Ground-state bootstrap of a soft mode with three components

On the whole of ℝ³, with ħ = 1, H = ½(p_x² + p_y² + p_z²) + V and
  V = −3(x² + y² + z²) + (x² + y² + z²)² − 0.5(x + y + z).
Bound the ground energy E₀ on both sides.

Bounds, including derived ones, are rounded outwards (lower ones down, upper ones up). Widths and growth factors come from the printed numbers, and keep two significant digits.

Expanded, V = x⁴ + 2x²y² + 2x²z² + y⁴ + 2y²z² + z⁴ − 3x² − 3y² − 3z² − 0.5x − 0.5y − 0.5z. The ground state is invariant under (y, z) → (z, y) and (x, y) → (y, x). The partial derivatives of V are
  V_x = 4x³ + 4xy² + 4xz² − 6x − 0.5
  V_y = 4x²y + 4y³ + 4yz² − 6y − 0.5
  V_z = 4x²z + 4y²z + 4z³ − 6z − 0.5
Stationarity, ⟨[H, O]⟩ = 0, gives
  O = xp_x: ⟨p_x²⟩ = 4⟨x⁴⟩ + 4⟨x²y²⟩ + 4⟨x²z²⟩ − 6⟨x²⟩ − 0.5⟨x⟩
  O = p_x: 4⟨x³⟩ + 4⟨xy²⟩ + 4⟨xz²⟩ − 6⟨x⟩ − 0.5 = 0
So E₀ = ⟨ε⟩, with ε = 3x⁴ + 6x²y² + 6x²z² + 3y⁴ + 6y²z² + 3z⁴ − 6x² − 6y² − 6z² − 0.75x − 0.75y − 0.75z.

Every state has ⟨O†O⟩ ≥ 0, and the ground state also has ⟨O†[H, O]⟩ ≥ 0, as O cannot lower its energy. For O = ∂_x + W, with a polynomial W, these are ⟨P⟩ ≥ 0 and ⟨N⟩ ≥ 0, where
  P = xV_x + W² − W_x, N = ½V_xx − 2WV_x + 0.5|∇W|², and likewise in the other variables.

From below:
  O = ∂_x − 0.8 + 0.8x + 0.4x² + 0.4y² + 0.4z²: P₁ = 4.16x⁴ + 4.32x²y² + 4.32x²z² + 0.16y⁴ + 0.32y²z² + 0.16z⁴ + 0.64x³ + 0.64xy² + 0.64xz² − 6x² − 0.64y² − 0.64z² − 2.58x − 0.16
  O = ∂_y − 0.8 + 0.8y + 0.4x² + 0.4y² + 0.4z²: P₂ = 0.16x⁴ + 4.32x²y² + 0.32x²z² + 4.16y⁴ + 4.32y²z² + 0.16z⁴ + 0.64x²y + 0.64y³ + 0.64yz² − 0.64x² − 6y² − 0.64z² − 2.58y − 0.16
  O = ∂_z − 0.8 + 0.8z + 0.4x² + 0.4y² + 0.4z²: P₃ = 0.16x⁴ + 0.32x²y² + 4.32x²z² + 0.16y⁴ + 4.32y²z² + 4.16z⁴ + 0.64x²z + 0.64y²z + 0.64z³ − 0.64x² − 0.64y² − 6z² − 2.58z − 0.16
  ε − 0.5P₁ − 0.5P₂ − 0.5P₃ = 0.76x⁴ + 1.52x²y² + 1.52x²z² + 0.76y⁴ + 1.52y²z² + 0.76z⁴ − 0.32x³ − 0.32x²y − 0.32x²z − 0.32xy² − 0.32xz² − 0.32y³ − 0.32y²z − 0.32yz² − 0.32z³ − 2.36x² − 2.36y² − 2.36z² + 0.54x + 0.54y + 0.54z + 0.24
This equals −1.82 + vᵀGv, where the positive pivots of G's Gaussian elimination show that it is a sum of squares:
  v = (x² + y² + z², z, y, x, 1), G = [0.76, −0.16, −0.16, −0.16, −1.24; −0.16, 0.12, 0, 0, 0.27; −0.16, 0, 0.12, 0, 0.27; −0.16, 0, 0, 0.12, 0.27; −1.24, 0.27, 0.27, 0.27, 2.06], pivots ≈ 0.76, 0.086, 0.073, 0.043, 0.024
Hence E₀ ≥ −1.82.

From above:
  O = ∂_x + 2.5x + 0.5xy + 0.5xz − 0.5y² − 0.5z²: N₄ = −4x⁴y − 4x⁴z + 4x³y² + 4x³z² − 4x²y³ − 4x²y²z − 4x²yz² − 4x²z³ + 4xy⁴ + 8xy²z² + 4xz⁴ − 20x⁴ − 20x²y² − 20x²z² + 6x²y + 6x²z − 6xy² − 6xz² + 36.25x² + 2.125y² + 0.25yz + 2.125z² + 2.5x + 1.25y + 1.25z + 0.125
  O = ∂_y + 2.5y − 0.5x² + 0.5xy + 0.5yz − 0.5z²: N₅ = 4x⁴y − 4x³y² + 4x²y³ − 4x²y²z + 8x²yz² − 4xy⁴ − 4xy²z² − 4y⁴z + 4y³z² − 4y²z³ + 4yz⁴ − 20x²y² − 20y⁴ − 20y²z² − 6x²y + 6xy² + 6y²z − 6yz² + 2.125x² + 0.25xz + 36.25y² + 2.125z² + 1.25x + 2.5y + 1.25z + 0.125
  O = ∂_z + 2.5z − 0.5x² + 0.5xz − 0.5y² + 0.5yz: N₆ = 4x⁴z − 4x³z² + 8x²y²z − 4x²yz² + 4x²z³ − 4xy²z² − 4xz⁴ + 4y⁴z − 4y³z² + 4y²z³ − 4yz⁴ − 20x²z² − 20y²z² − 20z⁴ − 6x²z + 6xz² − 6y²z + 6yz² + 2.125x² + 0.25xy + 2.125y² + 36.25z² + 1.25x + 1.25y + 2.5z + 0.125
  −ε − 0.152N₄ − 0.152N₅ − 0.152N₆ + 0.003V_x + 0.003V_y + 0.003V_z = 0.04x⁴ + 0.08x²y² + 0.08x²z² + 0.04y⁴ + 0.08y²z² + 0.04z⁴ + 0.012x³ + 0.012x²y + 0.012x²z + 0.012xy² + 0.012xz² + 0.012y³ + 0.012y²z + 0.012yz² + 0.012z³ − 0.156x² − 0.038xy − 0.038xz − 0.156y² − 0.038yz − 0.156z² − 0.028x − 0.028y − 0.028z − 0.0615
This equals −0.36 + vᵀGv:
  v = (x² + y² + z², z, y, x, 1), G = [0.04, 0.006, 0.006, 0.006, −0.1; 0.006, 0.044, −0.019, −0.019, −0.014; 0.006, −0.019, 0.044, −0.019, −0.014; 0.006, −0.019, −0.019, 0.044, −0.014; −0.1, −0.014, −0.014, −0.014, 0.2985], pivots ≈ 0.040, 0.043, 0.034, 0.0090, 0.048
Hence E₀ ≤ 0.36.

Give weight 1 to x, y and z and weight 2 to each momentum. Both conditions, for all O up to a total weight, and stationarity, for products of two such O, form a semidefinite program in the moments. Its least and greatest ⟨H⟩ bound E₀, and its duals are checked exactly. The width between the bounds is relative to the zero-point energy, E₀ − min V ≈ 2.51.

constraints | free moments | lower | upper | width | seconds
⟨V⟩ with position moments only | 10 | −3.3403 | none | — | 0.02
weight 2, without ⟨O†[H, O]⟩ ≥ 0 | 9 | −1.63 | none | — | 0.03
weight 2 (13 operators) | 12 | −1.63 | 0.14 | 0.71 | 0.06
weight 3 (32 operators) | 31 | −0.865 | −0.58 | 0.11 | 0.2
weight 4 (71 operators) | 58 | −0.82873 | −0.8226 | 0.0024 | 2
weight 5 (140 operators) | 114 | −0.8285458 | −0.82854402 | 7.1×10⁻⁷ | 19

Trial states give E₀ ≤ −0.68 (Hartree product) and E₀ ≤ −0.8285444 (24 oscillator states a variable). The bootstrap's upper bound passes the first at weight 4.

With constraints left out at weight 4, each bound's distance from the opposite end of the best interval, [−0.8285458, −0.8285444], grows by the factor in brackets:

restriction | lower | upper
momenta appear in no product | −0.94 (×600) | −0.03 (×130)
no product of two momenta | −0.8310 (×13) | −0.810 (×3.1)
no O above weight 2 mixes three variables | −0.82897 (×2.3) | −0.8202 (×1.4)
⟨O†[H, O]⟩ ≥ 0 only to weight 3, stationarity kept | −0.860 (×170) | −0.59 (×40)
⟨O†O⟩ only to weight 3 | −0.8382 (×52) | −0.785 (×7.3)

The same constraints bound other means. The further columns are uncertified.

mean of | certified at weight 4 | a loose optimum at weight 2, without ⟨O†[H, O]⟩ ≥ 0 | Hartree product state
x | [0.3427, 0.3466] | 0.11 | 0.31
x² | [0.4969, 0.4989] | 0.56 | 0.46
xy | [0.0909, 0.0922] | −0.016 | 0.098
x⁴ | [0.5894, 0.5927] | 0.59 | 0.50
p_x² | [0.7977, 0.8040] | 0.46 | 0.77

The covariance of x and y is in [−0.0293, −0.0252], so they are anticorrelated. O = y − z − 0.09xy + 0.09xz − 0.12y² + 0.12z² − 0.07x²y + 0.07x²z + 0.03xy² − 0.03xz² has zero mean, ⟨O[H, O]⟩ ≤ 0.7667 and ⟨O²⟩ ≥ 0.6378, so E₁ − E₀ ≤ 1.203 (diagonalization gives 1.163). The harmonic approximation min V + ½Σω, with min V ≈ −3.340 and ω ≈ 0.82, 0.82, 3.74, gives −0.65, which is provably too high.